Two electrons in a double well, in one dimension

Two electrons (ħ = m = 1) move in the continuum on the whole line, in the potential v(x) = −4.5/cosh²(x + 1.25) − 4.5/cosh²(x − 1.25). They have the softened Coulomb repulsion w(r) = 1/√(r² + 0.0625). E is the lowest singlet, and E′ the lowest triplet.

Bounds, including those on v, orbital energies and Onsager's cost, are rounded outwards (lower ones down, upper ones up). Gaps come from the printed numbers.

Cutting the line at ±5 with Neumann conditions can only lower E, and v ≥ −0.011 outside. With one or two electrons out there, their repulsion dropped and the rest bounded as below, the energy is at least −3.552 − 0.011 = −3.563 or −2 × 0.011 = −0.022. So a lower bound for |x| < 5 holds on the whole line, up to −3.563.

Inside the cuts, orbitals 1 to 3 have energies of at least −3.552, −3.315, −1.780. Dropping w gives E ≥ −2 × 3.552 = −7.104.

Onsager: w is positive definite, so the two electrons with countercharges 0.6 and 0.6 at −1.25 and 1.25 have energy ≥ 0, self-terms included. In place of their repulsion, v gains 0.6w(|x + 1.25|) + 0.6w(|x − 1.25|), at a cost of ½(2 + 0.6² + 0.6²)w(0) + 0.36w(2.5) ≤ 5.584. The new levels inside the cuts give E ≥ −2 × 1.966 − 5.584 = −9.516, worse than dropping w.

A preliminary trial state gives E ≤ −6.42. Bazley's inequality w ≥ P[P(w + c)⁻¹P]⁻¹P − c holds for any projection P and shift c > 0. If P keeps the orbital products with energy under the cutoff −6.42 + c, all others stay at or above −6.42, and a finite matrix gives the bound. For the orbitals (1,1) alone, ⟨w⟩ ≈ 1.289 would become 1/0.33064 − 2 ≈ 1.024 at c = 2. The cutoff −4.42 keeps six singlets and gives −6.424. The best trial state's main configurations in the first eight orbitals have these uncertified weights.
orbitals | energy | in that matrix's lowest state | in the best trial state
(1,1) | −2 × 3.552 = −7.104 | 0.6461 | 0.6383
(2,2) | −2 × 3.315 = −6.630 | 0.3406 | 0.3473
(1,3) | −3.552 − 1.780 = −5.332 | 0.0133 | 0.0138
(3,3) | −2 × 1.780 = −3.560 | left out | 0.0005
all others | – | under 0.0005 | 0.0001

Rayleigh–Ritz with walls at ±5 gives upper bounds, and gaps are relative to w's effect, 0.682.
c | cutoff | Neumann states | lower | upper | gap | time
2 | −4.42 | 6 | −6.4238 | −6.4188 | 0.73% | 50 ms
5 | −1.42 | 23 | −6.42235 | −6.42148 | 0.13% | 50 ms
10 | 3.58 | 67 | −6.42208 | −6.42180 | 0.041% | 60 ms
30 | 23.58 | 237 | −6.421973 | −6.421947 | 0.0038% | 0.13 s
So −6.421973 ≤ E ≤ −6.421947. The trial state has ⟨w⟩ ≈ 0.489 and largest natural occupations 1.303, 0.695, 0.002, under 0.001, with 1.00 and 1.00 electrons nearest to x = −1.25 and 1.25.

The same method encloses the other state.
state | bound without w (inside the cuts) | main orbitals and weight | lower | upper | minus E
lowest triplet | −6.867 | (1,2), 99% | −6.3976744 | −6.3976654 | [0.0242726, 0.0243076]

Other repulsions give:
w | E | E′ − E
0.1/√(r² + 0.0625) | [−6.98723, −6.98721] | [0.16996, 0.16999]
0.25/√(r² + 0.0625) | [−6.85339, −6.85336] | [0.10803, 0.10807]
0.5/√(r² + 0.0625) | [−6.68639, −6.68635] | [0.05897, 0.05902]
1.5/√(r² + 0.0625) | [−6.18702, −6.18700] | [0.01211, 0.01215]